Ground-state energy in 4 dimensions of matter with the exponential repulsion exp(−7r)

Identical classical particles lie in 4 dimensions at mean density 1, with the pair energy v(r) = exp(−7r). Bound e₀, the infimum of the energy per particle e over all periodic configurations, with any cell and any number of particles in it.

Bounds are rounded outwards (lower ones down, upper ones up). Gaps come from the printed bounds.

The potential is a mixture of Gaussians, v = ∫ exp(−τr²) dμ with dμ = 3.5 exp(−12.25/τ) dτ/√(πτ³). Each is positive and has a positive transform, so it contributes at least the larger of 0 and [(π/τ)² − 1]/2. So split v at τ = π into the narrow part s and the wide part w, with ŵ(k) = ∫₀^π (π/τ)² exp(−π²k²/τ) dμ. Poisson summation gives
e = b + ½ Σ n s(r) + ½ Σ m ŵ(k),
where n is the mean number of partners at distance r, m ≥ 0 is the Bragg intensity at |k| > 0 (1 for each reciprocal vector of a lattice), and transforms use exp(−2πik·x). Both sums are nonnegative, as in Onsager's argument, so e₀ ≥ b = [ŵ(0) − w(0)]/2 ≈ (0.00827175 − 0.0052287)/2, which rounds down to 0.00152152.

Crystals, with both sums taken over all shells and their tails bounded:
crystal | first two r (n) | ½ Σ n s | first two k (m) | ½ Σ m ŵ | e, at most
D₄ | 1.189 (24), 1.682 (24) | 0.00105109 | 1.189 (24), 1.682 (24) | 0.00045778 | 0.0030304
A₄ | 1.156 (20), 1.636 (30) | 0.00120067 | 1.094 (10), 1.34 (20) | 0.00051507 | 0.0032373
A₄* | 1.094 (10), 1.34 (20) | 0.00126466 | 1.156 (20), 1.636 (30) | 0.00050579 | 0.0032920
ℤ⁴ | 1 (8), 1.414 (24) | 0.0020913 | 1 (8), 1.414 (24) | 0.0007398 | 0.0043527

The sums can't both be small. For any radial Schwartz function g, Σ n g(r) − Σ m ĝ(k) = ĝ(0) − g(0), so g ≤ s and ĝ ≥ −ŵ give Cohn and Kumar's bound e₀ ≥ b + [ĝ(0) − g(0)]/2. One shell, the same in r and k, satisfies this identity for every cubic in x = πr² times e⁻ˣ if x² − 6x + 6 = 0 and n = m = eˣ/(x − 1). The larger root is x = 4.732, so r = 1.2273 and n = 30.42. A cubic can thus gain at most (30.42/2)(6.032×10⁻⁵ + 2.725×10⁻⁵), which rounds up to 0.00134. With x = πr² and y = πk², the transform takes x, x², x³ times e⁻ˣ to 2 − y, 6 − 6y + y², 24 − 36y + 12y² − y³ times e⁻ʸ. So
g = (0.001425 + 0.0007575x + 0.0007833x² − 0.0001483x³) e⁻ˣ has
ĝ = (0.0040806 − 0.0001185y − 0.0009963y² + 0.0001483y³) e⁻ʸ.
Interval arithmetic proves both inequalities for this pair, which gains 0.0013278: e₀ ≥ 0.00284.

Optimized polynomials, verified in the same way. Gaps are relative to the upper bound. The shells (uncertified) are the first with a weight over 0.001 in the relaxed optimum, the cheapest n, m ≥ 0 that obey Poisson's formula to that degree. No configuration need have them.
degree | r (n) | k (m) | lower bound | gap | seconds
3 | 1.227 (30.4) | 1.227 (30.4) | 0.002853 | 5.9% | 0.1
7 | 1.207 (26.9), 1.938 (101) | 1.207 (26.9), 1.938 (101) | 0.0029535 | 2.5% | 0.2
11 | 1.205 (26.5), 1.904 (83.1) | 1.204 (26.5), 1.904 (83.1) | 0.0029629 | 2.2% | 0.3
19 | 1.204 (26.4), 1.891 (76.1) | 1.204 (26.4), 1.891 (76.1) | 0.0029659 | 2.1% | 0.4
31 | 1.204 (26.4), 1.89 (75.7) | 1.204 (26.4), 1.89 (75.7) | 0.0029660 | 2.1% | 0.6
So 0.0029660 ≤ e₀ ≤ 0.0030304.

On the D₄ crystal, the slack n (s − g)/2 or m (ŵ + ĝ)/2 of the last g is shared as 5.4% at r = 1.189, 40.2% at r = 1.682, 6.7% at r = 2.06, 3.9% at k = 1.189, 36.5% at k = 1.682, 6.5% at k = 2.06 and 0.8% farther out.

With the g of degree 31, Σ n (s − g) is at most twice the gap of 6.44×10⁻⁵ in any configuration at least as good as the best crystal here. For r ≤ 0.95, s − g ≥ 0.00034, so a particle averages at most 0.38 partners there, where an ideal gas has 4.0.